Ground-state bootstrap of two coupled Kerr oscillators with two-photon driving

Bosonic modes a and b have, with no cut-off on the number of quanta,
  H = a†²a² + a†a − (a†² + a²) + b†²b² + b†b − (b†² + b²) − 2(a†b + b†a) + 0.5(a†b† + ab).
Bound its lowest eigenvalue E₀ on both sides.

Bounds, including derived ones, are rounded outwards (lower ones down, upper ones up). Widths and growth factors come from the printed numbers, and keep two significant digits.

Means are taken in a ground state, averaged over (a, b) → (−a, −b), (a, b) → (b, a) and complex conjugation, so they are real. The equations of motion are
  [a, H] = 2a†a² − 2a† + a + 0.5b† − 2b
  [b, H] = 2b†b² + 0.5a† − 2a − 2b† + b
Stationarity, ⟨[O, H]⟩ = 0, gives
  O = a²: 4⟨a†a³⟩ + 4⟨a²⟩ − 4⟨a†a⟩ − 4⟨ab⟩ + ⟨b†a⟩ − 2 = 0
  O = ab: 2⟨a†a²b⟩ + 2⟨b†ab²⟩ − 2⟨a²⟩ + 0.5⟨a†a⟩ + 2⟨ab⟩ − 4⟨b†a⟩ − 2⟨b²⟩ + 0.5⟨b†b⟩ + 0.5 = 0
  O = b²: 4⟨b†b³⟩ − 4⟨ab⟩ + ⟨b†a⟩ + 4⟨b²⟩ − 4⟨b†b⟩ − 2 = 0
No operator lowers the ground energy, so ⟨O†[H, O]⟩ ≥ 0:
  O = a: −2⟨a†²a²⟩ + 2⟨a²⟩ − ⟨a†a⟩ − 0.5⟨ab⟩ + 2⟨b†a⟩ ≥ 0
  O = a†: 2⟨a†²a²⟩ − 2⟨a²⟩ + 5⟨a†a⟩ + 0.5⟨ab⟩ − 2⟨b†a⟩ + 1 ≥ 0
  O = a†a: 4⟨a²⟩ − 0.5⟨ab⟩ + 2⟨b†a⟩ ≥ 0
  O = a†b: 2⟨a†²b†a²b⟩ − 2⟨a†b†²ab²⟩ − 0.5⟨a†a²b⟩ + 2⟨a†b†a²⟩ − 2⟨b†a²b⟩ + 2⟨a†ab²⟩ + 4⟨a†b†ab⟩ + 0.5⟨b†ab²⟩ − 2⟨b†²ab⟩ − 2⟨b†²b²⟩ − ⟨ab⟩ + 2⟨b†a⟩ + 2⟨b²⟩ ≥ 0

By themselves, squares O†O with O above degree 2 add nothing, since their leading terms can't cancel. They count in the rows that impose both ⟨O†O⟩ ≥ 0 and ⟨O†[H, O]⟩ ≥ 0. The table has the least and greatest ⟨H⟩ that the constraints allow, for all O up to a degree, from exactly checked semidefinite duals. The width between them is relative to 0.0948, the best upper bound's gain over the best coherent state, whose energy is about −3.125.

constraints | free moments | lower | upper | width | seconds
squares only | 15 | −3.3292 | none | — | 0.03
both, degree 2 | 21 | −3.3218 | −1.1387 | 23 | 0.08
both, degree 3 | 44 | −3.2661 | −2.9267 | 3.6 | 0.2
both, degree 4 | 78 | −3.21984135 | −3.2145 | 0.056 | 1
both, degree 5 | 125 | −3.2198411142 | −3.21938 | 0.0049 | 11

A trial state with 30 oscillator states a mode gives E₀ ≤ −3.2198411140. With constraints left out at degree 4, each bound's distance from the opposite end of the best interval, [−3.2198411142, −3.2198411140], grows by the factor in brackets:

restriction | lower | upper
O above degree 2 only annihilates | −3.2879 (×2.9×10⁵) | −2.8437 (×70)
O above degree 2 has at most one creation operator | −3.22024 (×1700) | −3.1684 (×9.6)
no O above degree 2 mixes modes | −3.2307 (×46000) | −3.0684 (×28)
⟨O†[H, O]⟩ ≥ 0 only to degree 3, stationarity kept | −3.21984182 (×3.0) | −3.2144 (×1.0)
⟨O†O⟩ only to degree 3 | −3.2223 (×10000) | −3.1991 (×3.9)

With ⟨H⟩ at most the trial state's energy, the constraints bound other means, beside uncertified values.

mean of | certified at degree 4 | an optimum with squares only
a†a | [1.34205, 1.34207] | 1.35
a†²a² | [1.54490, 1.54492] | 1.49
a†² + a² | [2.42933, 2.42934] | 2.39
a†b + b†a | [2.67725, 2.67727] | 2.69
a†b† + ab | [2.43879, 2.43880] | 2.35
a†b†ab | [1.59021, 1.59022] | 1.57

The best coherent state, rounded to a = 1.1 and b = 1.1, gives E₀ ≤ −3.1218. The ratio ⟨a†²a²⟩/⟨a†a⟩² is in [0.8577, 0.8578], so the number distribution is narrower than Poisson's. The covariance of a†a and b†b is negative, in [−0.21095, −0.21087].